From DQ towards DQG, one inequality at a time: the hydrazine radical cation (H₂NNH₂⁺) with N1–N2 at 2.6 Å, (5e, 4o)

The model geometry is planar D2h, with these bond lengths in Å: N1–N2 1.30; N1–H1, N1–H2, N2–H3, N2–H4 1.02. Angle: H1–N1–N2 120°. From there N1–N2 is set to 2.6 Å, the pieces moving rigidly. H is the Coulomb Hamiltonian of 5 electrons in the 4 natural orbitals of a ²B₁u CASSCF/def2-SVP solution, with 6 inner orbitals (2 ag, 1 b₃g, 2 b₁u, 1 b₂u) kept full. This finite model is defined by its integrals in double precision, and its lower bounds say nothing about the continuum.

Orbitals (D2h labels; main atomic weights):
1 (ag): σ(N1–N2); N 2p 80%, N 2s 18%
2 (b₃u): π(N1–N2); N 2p 100%
3 (b₁u): σ*(N1–N2); N 2p 80%, N 2s 16%
4 (b₂g): π*(N1–N2); N 2p 100%

The determinant Φ with occupations |2210⟩ and unpaired spins up lies at −110.4367 hartree. E is H's lowest doublet eigenvalue, in millihartree (mEh) from there, and −E will be called the correlation energy. Starting from the DQ lower bound, how much does each short violated inequality of type G buy?

Energy bounds are rounded outwards (lower ones down, upper ones up). The gaps and percentages that follow come from the printed numbers.

⟨H⟩ is linear in the one- and two-electron density matrices (the moments), so its minimum under conditions that every state obeys is a lower bound, here certified in interval arithmetic. The minimizing moments are called the optimum. With annihilators a, occupations n = a†a and their total N, ⟨B†B⟩ ≥ 0 for any linear combination B of monomials aa (D), a†a† (Q) or a†a (G). With S_z = S = 1/2, the sum rules are ⟨X(N↑ − 3)⟩ = ⟨X(N↓ − 2)⟩ = ⟨XS₊⟩ = 0 for X = 1 or a†a.

Full CI (5 ²B₁u functions) gives a state Ψ with the leading weights |2210⟩ 0.538, |2012⟩ 0.407, |1121⟩ 0.054 and occupations 1.946, 1.131, 1.054, 0.869. With such a weight, Φ may lie well above the Hartree–Fock determinant, which would make relative gaps look smaller. Another doublet lies only about 42 mEh higher, so an optimum may resemble a mixture of states more than Ψ. Ψ proves E ≤ −245.3 and is numerically exact, so a lower bound's gap to that is its own slack. DQ gives E ≥ −553.7, a gap of 126% of the correlation energy, and DQG gives E ≥ −272.8 (11%, in 0.04 s). Each step below finds a few monomials that expose a violation in the last optimum, imposes the condition on all their combinations (a small block of its matrix), and minimizes again. Progress is given as a share of the way from DQ to DQG. Moments are uncertified, and those of the DQ optimum include the occupations 1.556, 1.069, 1.440, 0.935.

Step 1. The optimum violates G on orbitals 1 [σ(N1–N2)], 2 [π(N1–N2)], 3 [σ*(N1–N2)] and 4 [π*(N1–N2)]. Take B₁ = a†₄↓a₂↓, B₂ = a†₂↑a₄↑ and B₃ = a†₁↓a₃↓.
rounded mean of | Ψ | DQ
B₁†B₁ = n₂↓(1−n₄↓) = n₂↓ − n₂↓n₄↓ | 0.553 | 0.423
B₂†B₂ = (1−n₂↑)n₄↑ = n₄↑ − n₂↑n₄↑ | 0.422 | 0.360
B₃†B₃ = (1−n₁↓)n₃↓ = n₃↓ − n₁↓n₃↓ | 0.019 | 0.334
B₁†B₂ = a†₂↓a₄↓a†₂↑a₄↑ = a†₂↑a†₂↓a₄↓a₄↑ | −0.468 | −0.364
B₁†B₃ = a†₂↓a₄↓a†₁↓a₃↓ = a†₁↓a†₂↓a₄↓a₃↓ | 0.048 | −0.375
B₂†B₃ = a†₄↑a₂↑a†₁↓a₃↓ = −a†₁↓a†₄↑a₃↓a₂↑ | −0.042 | −0.193
For B = B₁ + B₂ + B₃, the last column gives ⟨B†B⟩ = 0.423 + 0.360 + 0.334 − 2×0.364 − 2×0.375 − 2×0.193 = −0.747, against 0.070 in Ψ. Then E ≥ −550.3, up by 3.4, and 1.2% of the way.

Step 2. The optimum violates G on orbitals 1 [σ(N1–N2)], 2 [π(N1–N2)], 3 [σ*(N1–N2)] and 4 [π*(N1–N2)]. Take B₁ = a†₃↑a₄↓ and B₂ = a†₁↑a₂↓.
rounded mean of | Ψ | after step 1
B₁†B₁ = (1−n₃↑)n₄↓ = n₄↓ − n₃↑n₄↓ | 0.000 | 0.165
B₂†B₂ = (1−n₁↑)n₂↓ = n₂↓ − n₁↑n₂↓ | 0.000 | 0.150
B₁†B₂ = a†₄↓a₃↑a†₁↑a₂↓ = a†₁↑a†₄↓a₃↑a₂↓ | 0.000 | 0.390
In the last column the cross term's size exceeds the Cauchy–Schwarz limit √(0.165×0.150) = 0.157. For B = B₁ − B₂, ⟨B†B⟩ = 0.165 + 0.150 − 2×0.390 = −0.465, against 0.000 in Ψ. Then E ≥ −545.5, up by 4.8, and 2.9% of the way.

Step 3. The optimum violates G on orbitals 1 [σ(N1–N2)], 2 [π(N1–N2)], 3 [σ*(N1–N2)] and 4 [π*(N1–N2)]. Take B₁ = a†₄↑a₂↑, B₂ = a†₂↓a₄↓ and B₃ = a†₁↓a₃↓.
rounded mean of | Ψ | after step 2
B₁†B₁ = n₂↑(1−n₄↑) = n₂↑ − n₂↑n₄↑ | 0.542 | 0.470
B₂†B₂ = (1−n₂↓)n₄↓ = n₄↓ − n₂↓n₄↓ | 0.412 | 0.416
B₃†B₃ = (1−n₁↓)n₃↓ = n₃↓ − n₁↓n₃↓ | 0.019 | 0.404
B₁†B₂ = a†₂↑a₄↑a†₂↓a₄↓ = a†₂↑a†₂↓a₄↓a₄↑ | −0.468 | −0.421
B₁†B₃ = a†₂↑a₄↑a†₁↓a₃↓ = a†₁↓a†₂↑a₄↑a₃↓ | −0.090 | −0.376
B₂†B₃ = a†₄↓a₂↓a†₁↓a₃↓ = −a†₁↓a†₄↓a₃↓a₂↓ | 0.078 | −0.321
For B = B₁ + B₂ + B₃, the last column gives ⟨B†B⟩ = 0.470 + 0.416 + 0.404 − 2×0.421 − 2×0.376 − 2×0.321 = −0.946, against 0.013 in Ψ. Then E ≥ −525.9, up by 19.6, and 9.9% of the way.

Step 4. The optimum violates G on orbitals 2 [π(N1–N2)] and 4 [π*(N1–N2)]. Take B₁ = a†₂↑a₂↓ and B₂ = a†₄↑a₄↓.
rounded mean of | Ψ | after step 3
B₁†B₁ = (1−n₂↑)n₂↓ = n₂↓ − n₂↑n₂↓ | 0.015 | 0.047
B₂†B₂ = (1−n₄↑)n₄↓ = n₄↓ − n₄↑n₄↓ | 0.004 | 0.039
B₁†B₂ = a†₂↓a₂↑a†₄↑a₄↓ = a†₂↓a†₄↑a₄↓a₂↑ | 0.008 | 0.150
For B = B₁ − B₂, the last column gives ⟨B†B⟩ = 0.047 + 0.039 − 2×0.150 = −0.214, against 0.003 in Ψ. Then E ≥ −521.2, up by 4.7, and 12% of the way.

Step 5. The optimum violates G on orbitals 1 [σ(N1–N2)], 2 [π(N1–N2)], 3 [σ*(N1–N2)] and 4 [π*(N1–N2)]. Take B₁ = a†₄↑a₁↓, B₂ = a†₂↑a₃↓ and B₃ = a†₃↑a₂↓.
rounded mean of | Ψ | after step 4
B₁†B₁ = n₁↓(1−n₄↑) = n₁↓ − n₁↓n₄↑ | 0.538 | 0.192
B₂†B₂ = (1−n₂↑)n₃↓ = n₃↓ − n₂↑n₃↓ | 0.015 | 0.167
B₃†B₃ = n₂↓(1−n₃↑) = n₂↓ − n₂↓n₃↑ | 0.000 | 0.047
B₁†B₂ = a†₁↓a₄↑a†₂↑a₃↓ = −a†₁↓a†₂↑a₄↑a₃↓ | 0.090 | 0.179
B₁†B₃ = a†₁↓a₄↑a†₃↑a₂↓ = −a†₁↓a†₃↑a₄↑a₂↓ | 0.000 | 0.116
B₂†B₃ = a†₃↓a₂↑a†₃↑a₂↓ = −a†₃↑a†₃↓a₂↓a₂↑ | 0.000 | −0.098
For B = B₁ − B₂ − B₃, the last column gives ⟨B†B⟩ = 0.192 + 0.167 + 0.047 − 2×0.179 − 2×0.116 − 2×0.098 = −0.380, against 0.373 in Ψ. Then E ≥ −519.0, up by 2.2, and 12% of the way.

Step 6. The optimum violates G on orbitals 1 [σ(N1–N2)], 2 [π(N1–N2)], 3 [σ*(N1–N2)] and 4 [π*(N1–N2)]. Take B₁ = a†₁↓a₂↓, B₂ = a†₃↓a₄↓ and B₃ = a†₃↑a₄↑.
rounded mean of | Ψ | after step 5
B₁†B₁ = (1−n₁↓)n₂↓ = n₂↓ − n₁↓n₂↓ | 0.015 | 0.252
B₂†B₂ = (1−n₃↓)n₄↓ = n₄↓ − n₃↓n₄↓ | 0.407 | 0.245
B₃†B₃ = (1−n₃↑)n₄↑ = n₄↑ − n₃↑n₄↑ | 0.000 | 0.161
B₁†B₂ = a†₂↓a₁↓a†₃↓a₄↓ = a†₂↓a†₃↓a₄↓a₁↓ | −0.078 | 0.248
B₁†B₃ = a†₂↓a₁↓a†₃↑a₄↑ = a†₂↓a†₃↑a₄↑a₁↓ | 0.000 | −0.140
B₂†B₃ = a†₄↓a₃↓a†₃↑a₄↑ = −a†₃↑a†₄↓a₄↑a₃↓ | 0.000 | 0.095
For B = B₁ − B₂ + B₃, the last column gives ⟨B†B⟩ = 0.252 + 0.245 + 0.161 − 2×0.248 − 2×0.140 − 2×0.095 = −0.308, against 0.578 in Ψ. Then E ≥ −510.1, up by 8.9, and 16% of the way.

Step 7. The optimum violates G on orbitals 1 [σ(N1–N2)] and 4 [π*(N1–N2)]. Take B₁ = a†₁↑a₁↓ and B₂ = a†₄↑a₄↓.
rounded mean of | Ψ | after step 6
B₁†B₁ = (1−n₁↑)n₁↓ = n₁↓ − n₁↑n₁↓ | 0.035 | 0.093
B₂†B₂ = (1−n₄↑)n₄↓ = n₄↓ − n₄↑n₄↓ | 0.004 | 0.089
B₁†B₂ = a†₁↓a₁↑a†₄↑a₄↓ = a†₁↓a†₄↑a₄↓a₁↑ | −0.012 | −0.124
For B = B₁ + B₂, the last column gives ⟨B†B⟩ = 0.093 + 0.089 − 2×0.124 = −0.066, against 0.015 in Ψ. Then E ≥ −509.8, up by 0.3, and 16% of the way.

Step 8. The optimum violates G on orbitals 1 [σ(N1–N2)], 2 [π(N1–N2)], 3 [σ*(N1–N2)] and 4 [π*(N1–N2)]. Take B₁ = a†₃↓a₄↓, B₂ = a†₁↓a₂↓ and B₃ = a†₁↑a₂↑.
rounded mean of | Ψ | after step 7
B₁†B₁ = (1−n₃↓)n₄↓ = n₄↓ − n₃↓n₄↓ | 0.407 | 0.245
B₂†B₂ = (1−n₁↓)n₂↓ = n₂↓ − n₁↓n₂↓ | 0.015 | 0.243
B₃†B₃ = (1−n₁↑)n₂↑ = n₂↑ − n₁↑n₂↑ | 0.035 | 0.180
B₁†B₂ = a†₄↓a₃↓a†₁↓a₂↓ = a†₁↓a†₄↓a₃↓a₂↓ | −0.078 | 0.168
B₁†B₃ = a†₄↓a₃↓a†₁↑a₂↑ = a†₁↑a†₄↓a₃↓a₂↑ | −0.120 | −0.101
B₂†B₃ = a†₂↓a₁↓a†₁↑a₂↑ = −a†₁↑a†₂↓a₂↑a₁↓ | 0.023 | 0.097
For B = B₁ − B₂ + B₃, the last column gives ⟨B†B⟩ = 0.245 + 0.243 + 0.180 − 2×0.168 − 2×0.101 − 2×0.097 = −0.064, against 0.327 in Ψ. Then E ≥ −509.2, up by 0.6, and 16% of the way.

Step 9. The optimum violates G on orbitals 1 [σ(N1–N2)], 2 [π(N1–N2)], 3 [σ*(N1–N2)] and 4 [π*(N1–N2)]. Take B₁ = a†₃↑a₄↓, B₂ = a†₄↑a₃↓ and B₃ = a†₁↑a₂↓.
rounded mean of | Ψ | after step 8
B₁†B₁ = (1−n₃↑)n₄↓ = n₄↓ − n₃↑n₄↓ | 0.0000 | 0.1014
B₂†B₂ = n₃↓(1−n₄↑) = n₃↓ − n₃↓n₄↑ | 0.0043 | 0.0971
B₃†B₃ = (1−n₁↑)n₂↓ = n₂↓ − n₁↑n₂↓ | 0.0000 | 0.0846
B₁†B₂ = a†₄↓a₃↑a†₄↑a₃↓ = −a†₄↑a†₄↓a₃↓a₃↑ | 0.0000 | 0.0624
B₁†B₃ = a†₄↓a₃↑a†₁↑a₂↓ = a†₁↑a†₄↓a₃↑a₂↓ | 0.0000 | 0.0926
B₂†B₃ = a†₃↓a₄↑a†₁↑a₂↓ = a†₁↑a†₃↓a₄↑a₂↓ | −0.0003 | 0.0326
For B = 3B₁ − B₂ − 3B₃, the last column gives ⟨B†B⟩ = 9×0.1014 + 0.0971 + 9×0.0846 − 6×0.0624 − 18×0.0926 + 6×0.0326 = −0.0745, against 0.0025 in Ψ. Then E ≥ −509.0, up by 0.2, and 16% of the way.

Step 10. The optimum violates G on orbitals 1 [σ(N1–N2)], 2 [π(N1–N2)], 3 [σ*(N1–N2)] and 4 [π*(N1–N2)]. Take B₁ = a†₃↓a₂↓, B₂ = a†₁↓a₄↓ and B₃ = a†₁↑a₄↑.
rounded mean of | Ψ | after step 9
B₁†B₁ = n₂↓(1−n₃↓) = n₂↓ − n₂↓n₃↓ | 0.5382 | 0.3735
B₂†B₂ = (1−n₁↓)n₄↓ = n₄↓ − n₁↓n₄↓ | 0.0043 | 0.3169
B₃†B₃ = (1−n₁↑)n₄↑ = n₄↑ − n₁↑n₄↑ | 0.0352 | 0.1802
B₁†B₂ = a†₂↓a₃↓a†₁↓a₄↓ = −a†₁↓a†₂↓a₄↓a₃↓ | −0.0481 | 0.2540
B₁†B₃ = a†₂↓a₃↓a†₁↑a₄↑ = −a†₁↑a†₂↓a₄↑a₃↓ | −0.1376 | −0.0931
B₂†B₃ = a†₄↓a₁↓a†₁↑a₄↑ = −a†₁↑a†₄↓a₄↑a₁↓ | 0.0123 | 0.0922
For B = B₁ − B₂ + B₃, the last column gives ⟨B†B⟩ = 0.3735 + 0.3169 + 0.1802 − 2×0.2540 − 2×0.0931 − 2×0.0922 = −0.0080, against 0.3741 in Ψ. Then E ≥ −509.0, with no visible gain.

Some later steps, taken in the same way:
step | type | the block's lowest eigenvalue | E ≥ | of the way | gap over −E
15 | G | −0.00017 | −508.8 | 16% | 107%
19 | G | −0.000019 | −508.8 | 16% | 107%

At step 10, withdrawing the block of step 1, 2, 3, 4, 5, 6, 7, 8, 9 or 10 would cost 38.9, under 0.1, 33.9, 7.3, under 0.1, 0.1, 0.2, 0.2, 0.2 or under 0.1 mEh. After step 19 the search finds nothing more to add. After step 19, the whole matrix still has an eigenvalue of −0.39 in G.